Order of two Bloch levels at M in a tetragonal lattice with space group P4/mnc

A particle in the infinite continuum has H = −∇² + V, with

V = 2 C₁ + C₂
C₁ = cos x cos z + cos y cos z
C₂ = sin 2x sin y − sin x sin 2y

The coordinates are the phases bᵢ·r of the cell's reciprocal basis, so ∇² = ∂x² + ∂y² + 1.5∂z², with energies in units of ħ²b₁²/2m. Reciprocal vectors G = (h, j, l) have integer entries, and |G|² = h² + j² + 1.5l².

At Bloch vector k = (1/2, 1/2, 0), sector A is even under (x, y, z) → (x, y, −z), and odd under (−y, x, z). Sector B is even under (−y + π, −x + π, −z + π), and odd under (−y + π, −x + π, z + π) and (y + π, x + π, z + π). Bound their lowest levels, E_A and E_B, and Δ = E_B − E_A.

Bounds are rounded outwards (lower ones down, upper ones up), and each term in a sum's upper bound is rounded up. Percentages, and bounds on Δ for this V, come from the printed numbers.

Term by term V ≥ −(2×2 + 1×2) = −6, and subdividing the cell proves V ≥ v = −4.01.

Sector A has symmetrized waves of kinetic energy 0.5, 2, 2.5, …, of which ten are needed.

function | kinetic energy t | mean square
f₁ = sin(x/2) sin(y/2) | 0.5 | 1/4
f₂ = sin(x/2) sin(y/2) cos z | 2 | 1/8
f₃ = cos(3x/2 + y/2) − cos(x/2 − 3y/2) | 2.5 | 1
f₄ = cos(3x/2 − y/2) − cos(x/2 + 3y/2) | 2.5 | 1
f₅ = cos(3x/2 + y/2) cos z − cos(x/2 − 3y/2) cos z | 4 | 1/2
f₆ = cos(3x/2 − y/2) cos z − cos(x/2 + 3y/2) cos z | 4 | 1/2
f₇ = cos(5x/2 + y/2) − cos(x/2 − 5y/2) | 6.5 | 1
f₈ = cos(5x/2 − y/2) − cos(x/2 + 5y/2) | 6.5 | 1
f₉ = cos(5x/2 + 3y/2) − cos(3x/2 − 5y/2) | 8.5 | 1
f₁₀ = cos(5x/2 − 3y/2) − cos(3x/2 + 5y/2) | 8.5 | 1

C₁f₁ = −f₂ − (1/4) f₅ + (1/4) f₆
C₂f₁ = (1/8) f₃ + (1/8) f₄ − (1/8) f₇ − (1/8) f₈ + (1/8) f₉ + (1/8) f₁₀
Vf₁ = −2 f₂ + 0.125 f₃ + 0.125 f₄ − 0.5 f₅ + 0.5 f₆ − 0.125 f₇ − 0.125 f₈ + 0.125 f₉ + 0.125 f₁₀

So f₁ has energy θ = 0.5, and squared couplings (after normalization) w₂ = 2²/2 = 2, w₃ = 0.125²×4 = 0.0625, w₄ = 0.125²×4 = 0.0625, w₅ = 0.5²×2 = 0.5, w₆ = 0.5²×2 = 0.5, w₇ = 0.125²×4 = 0.0625, w₈ = 0.125²×4 = 0.0625, w₉ = 0.125²×4 = 0.0625 and w₁₀ = 0.125²×4 = 0.0625. W = V − v is nonnegative with mean 4.01 in f₁, so Cauchy–Schwarz gives W ≥ |Wf₁⟩⟨Wf₁|/⟨f₁, Wf₁⟩ (Aronszajn). This rank-one term lifts the lowest level of −∇² + v from −3.51 to at least E, for any E between that and the next level, −2.01, at which Σ w/(t + v − E) ≤ 4.01²/(E + 3.51) − 4.01. At E = −2.26 the left side is 2/0.25 + 0.125/0.75 + 1/2.25 + 0.125/4.75 + 0.125/6.75 ≤ 8.000 + 0.167 + 0.445 + 0.027 + 0.019 = 8.658 and the right is at least 8.854, so E_A ≥ −2.26. V averages 0 in f₂, so f₁ + u f₂ has energy (0.5 − 2 u + u²)/(1 + 0.5 u²), and u = 0.85 gives E_A ≤ −0.35.

Sector B starts at t = 2, 4, 4, …, of which six are needed.

function | t | mean square
g₁ = cos(x/2 − y/2) sin z | 2 | 1/4
g₂ = cos(3x/2 − y/2) sin z − cos(x/2 − 3y/2) sin z | 4 | 1/2
g₃ = cos(x/2 + y/2) sin 2z | 6.5 | 1/4
g₄ = cos(5x/2 + y/2) sin z − cos(x/2 + 5y/2) sin z | 8 | 1/2
g₅ = cos(3x/2 − y/2) sin 2z + cos(x/2 − 3y/2) sin 2z | 8.5 | 1/2
g₆ = cos(5x/2 − 3y/2) sin z − cos(3x/2 − 5y/2) sin z | 10 | 1/2

C₁g₁ = (1/2) g₃ + (1/4) g₅
C₂g₁ = (1/4) g₂ − (1/4) g₄ + (1/4) g₆
Vg₁ = 0.25 g₂ + g₃ − 0.25 g₄ + 0.5 g₅ + 0.25 g₆

Here θ = 2, and w₂ = 0.25²×2 = 0.125, w₃ = 1² = 1, w₄ = 0.25²×2 = 0.125, w₅ = 0.5²×2 = 0.5 and w₆ = 0.25²×2 = 0.125. Now W has mean 4.01, and E = −0.05 lies between −2.01 and −0.01. The sum is 0.125/0.04 + 1/2.54 + 0.125/4.04 + 0.5/4.54 + 0.125/6.04 ≤ 3.125 + 0.394 + 0.031 + 0.111 + 0.021 = 3.682, against 4.01²/1.96 − 4.01 ≥ 4.194, so E_B ≥ −0.05. V averages 0 in g₃, so g₁ + u g₃ has energy (2 + 2 u + 6.5 u²)/(1 + u²), and u = −0.21 gives E_B ≤ 1.79.

So far 0.3 ≤ Δ ≤ 4.05, which already puts A lower. Now let P project on a sector's n functions of least kinetic energy, listed above or not. Ritz's upper bound ignores the rest. Schur's lower bound keeps the couplings to them, but lowers V to −4.01 among them. Aronszajn's lowers W = V + 4.01 ≥ 0 to WP(PWP)⁻¹PW, and also bounds the second level, which Temple's inequality needs.

sector | n | Ritz (upper) | Schur | Aronszajn | Temple | (upper − best lower)/splitting | time
A | 1 | 0.50 | −2.75 | −2.26 | no bound | 115% | 6 ms
A | 4 | −0.46 | −1.36 | −1.16 | −5.18 | 29% | 6 ms
A | 11 | −0.745 | −0.825 | −0.817 | −0.976 | 3.0% | 5 ms
A | 25 | −0.7915 | −0.7959 | −0.7956 | −0.8163 | 0.17% | 8 ms
A | 57 | −0.794789 | −0.794826 | −0.794825 | −0.795187 | 0.0015% | 13 ms
B | 1 | 2.00 | −0.10 | −0.05 | no bound | 85% | 5 ms
B | 3 | 1.94 | 0.98 | 1.16 | −28.38 | 32% | 4 ms
B | 7 | 1.72 | 1.50 | 1.52 | 1.21 | 8.3% | 5 ms
B | 18 | 1.6203 | 1.6139 | 1.6142 | 1.5795 | 0.25% | 6 ms
B | 40 | 1.61575 | 1.61561 | 1.61561 | 1.61413 | 0.0058% | 9 ms
B | 92 | 1.61563487 | 1.61563465 | 1.61563466 | 1.61563023 | 8.7×10⁻⁶% | 22 ms

Hence 2.41042366 ≤ Δ ≤ 2.41045987, and A is lower. Among all the levels at this k (uncertified), E_A is shared by bands 1 and 2 and E_B is shared by bands 9 and 10.

First-order perturbation theory gives Δ = 1.5. Second order gives 0.5 − 2/1.5 − 0.125/2 − 1/3.5 − 0.125/6 − 0.125/8 ≈ −1.218 for A, which is provably too low, by about 18% of |Δ|. For B it gives 2 − 0.125/2 − 1/4.5 − 0.125/6 − 0.5/6.5 − 0.125/8 ≈ 1.602, which is provably too low, by about 0.57% of |Δ|.

With λV in place of V, the two unrounded second-order sums predict Δ ≈ 1.5 + 1.32 λ².

λ | predicted | certified Δ
−1 | 2.82 | [2.41, 2.42]
0.25 | 1.58 | [1.57, 1.58]
0.5 | 1.83 | [1.79, 1.80]
1 | 2.82 | [2.41, 2.42]
2 | 6.78 | [3.78, 3.79]
4 | 22.6 | [5.94, 5.95]